Glauber dynamics of the Ising model with mixed couplings in a field on the martini lattice

Every site of the martini lattice, a honeycomb with every second site replaced by a triangle (each triangle site has 2 triangle bonds and 1 linking bond; each lone site has 3 linking bonds) has a spin + or −. A configuration's weight has a factor 3 per triangle bond with equal spins, 4/5 per linking bond with equal spins and 5 per +. At rate 1 each site is redrawn given the rest. Bound the generator's least nonzero decay rate Δ, for all large periodic systems whose sides are multiples of 6 cells.

All bounds and ranges are rounded outwards (lower limits down, upper ones up). The percentage width comes from the printed bounds.

Dobrushin's bound. A one-site difference between two coupled copies heals at rate 1. It spreads to a neighbour no faster than its influence, the total variation by which it changes that neighbour's law. So Δ ≥ 1 − Σ influence. Throughout, outside neighbours are treated as independent, even if shared or adjacent, which only adds cases. A site's law, as one neighbour (the partner) changes, with one row for each value of its odds:
other neighbours | odds +:− without the partner | P(+) if the partner is +, − | influence
triangle site, triangle bond:
triangle +, linking + | 12:1 | 36/37, 4/5 | 32/185
triangle +, linking − | 75:4 | 225/229, 25/29 | 800/6641
triangle −, linking + | 4:3 | 4/5, 4/13 | 32/65
triangle −, linking − | 25:12 | 25/29, 25/61 | 800/1769
triangle site, linking bond:
triangle ++ | 45:1 | 36/37, 225/229 | 81/8473
triangle +− | 5:1 | 4/5, 25/29 | 9/145
triangle −− | 5:9 | 4/13, 25/61 | 81/793
lone site, linking bond:
linking ++ | 16:5 | 64/89, 4/5 | 36/445
linking +− | 5:1 | 4/5, 25/29 | 9/145
linking −− | 125:16 | 25/29, 625/689 | 900/19981
Here weighting triangle and lone sites 3:1 multiplies each term by the neighbour's weight over the site's, and 1 − max(2·32/65 + (1/3)·36/445, 9·81/793) is about −0.012, so it fails.

Pairs. Minus the generator is a sum H of projectors hₓ = 1 − (conditional average over site x), which commute unless adjacent, so H² ≥ H + Σ{h,h′} over bonds. Also {h,h′} ≥ −c(th + h′/t) for any t > 0, with c the two sites' maximal correlation given the rest. The largest distinct values:
bond | their odds without each other | joint weights | c²
triangle | 12:1, 4:3 | [[144,36], [4,9]] | 1152²/(180·13·148·45) = 1024/12025
triangle | 4:3, 4:3 | [[16,4], [4,9]] | 128²/(20·13·20·13) = 1024/4225
triangle | 4:3, 25:12 | [[100,16], [25,36]] | 3200²/(116·61·125·52) = 5120/22997
triangle | 25:12, 25:12 | [[625,100], [100,144]] | 80000²/(725·244·725·244) = 640000/3129361
linking | 5:1, 16:5 | [[64,25], [16,4]] | 144²/(89·20·80·29) = 0.005021
linking | 5:9, 16:5 | [[64,25], [144,36]] | 1296²/(89·180·208·61) = 0.008263
linking | 5:9, 5:1 | [[100,25], [225,36]] | 2025²/(125·261·325·61) = 0.006340
linking | 5:9, 125:16 | [[2500,400], [5625,576]] | 0.004601
So c ≤ 32/65 on triangle bonds and 0.091 on linking bonds. Then weighting triangle and lone sites 3:1 multiplies each term by the neighbour's weight over the site's, and 1 − max(2·32/65 + (1/3)·0.091, 9·0.091) is about −0.015, so it fails.

The coefficient of h may depend on the other sites, which h leaves alone. An exact check shows {h,h′} + ah + a′h′ ≥ 0 with these a, listed by the site's odds without its partner, for partner +, −:
triangle site, triangle bond: 12:1 → 0.35, 0.05; 75:4 → 0.35, 0; 25:12 → 0.61, 0.29; 4:3 → 0.65, 0.35
lone site, linking bond: 16:5 → 0.24, 0.24; 5:1 → 0.24, 0.24; 125:16 → 0.23, 0.24
triangle site, linking bond: 45:1 → 0.01, 0.02; 5:1 → 0.01, 0.1; 5:9 → 0.01, 0.13
Over its bonds, a site's a add up, for example, to 2·0.35 + 0.01 = 0.71 amid triangle ++, linking + (triangle); 0.05 + 0.65 + 0.01 = 0.71 amid triangle +−, linking + (triangle); 2·0.35 + 0.02 = 0.72 amid triangle ++, linking − (triangle); 0 + 0.61 + 0.1 = 0.71 amid triangle +−, linking − (triangle); 2·0.35 + 0.01 = 0.71 amid triangle −−, linking + (triangle); 2·0.29 + 0.13 = 0.71 amid triangle −−, linking − (triangle); 0.24 + 2·0.24 = 0.72 amid linking ++− (lone). The largest possible sum is 0.72, so Δ ≥ 0.28.

Clusters. A semidefinite program shares the products in H² among the bonds and the connected sets of k sites, so that each set's Σb{h,h′} + Σah is ≥ 0 for every boundary. Then Δ ≥ 1 − Σa, summed over the sets that contain a site.
k | shapes | boundary cases | Δ ≥ (each a constant) | Δ ≥ (each a depends on the neighbours) | unknowns in the latter | seconds
2 | 2 | 19 | fails (≈ −0.0092) | 0.304 | 20 | 0.02
3 | 3 | 59 | 0.403 | 0.438 | 66 | 0.1
4 | 4 | 107 | 0.434 | 0.451 | 110 | 0.8
5 | 5 | 241 | 0.440 | 0.453 | 190 | 14
Without the positive products of non-neighbours, k = 5 gives 0.436.

Upper bound. Δ ≤ ⟨H²⟩/⟨H⟩ for any test function. Take Σεₓuₓ, with u = 1, −1 on +, − and ε changing sign across linking bonds only, of size 4:1 on triangle and lone sites. With dₓ = hₓuₓ, the ratio is 1 + 2Σ_bonds Re(ε*ε′)⟨dd′⟩/Σ_sites |ε|²⟨d²⟩. Each average lies between its extremes over all boundary conditions of a surrounding patch:
patch | ⟨d²⟩ triangle | ⟨d²⟩ lone | ⟨dd′⟩ triangle | ⟨dd′⟩ linking | Δ ≤
6 sites (0.03 s) | 0.127 to 0.145 | 0.575 to 0.794 | −0.0353 to −0.0273 | 0.007 to 0.0113 | 0.641
10 sites (0.05 s) | 0.135 to 0.142 | 0.784 to 0.79 | −0.0339 to −0.0312 | 0.0092 to 0.011 | 0.578
14 sites (0.09 s) | 0.135 to 0.138 | 0.785 to 0.788 | −0.033 to −0.0312 | 0.0106 to 0.011 | 0.562
20 sites (2 s) | 0.135 to 0.137 | 0.7855 to 0.7863 | −0.0319 to −0.0312 | 0.0107 to 0.0109 | 0.559
Per cell, the last is 1 + (−96·0.0312 − 24·0.0107)/(48·0.137 + 0.7863). So 0.453 ≤ Δ ≤ 0.559, a width of 19% of the upper bound.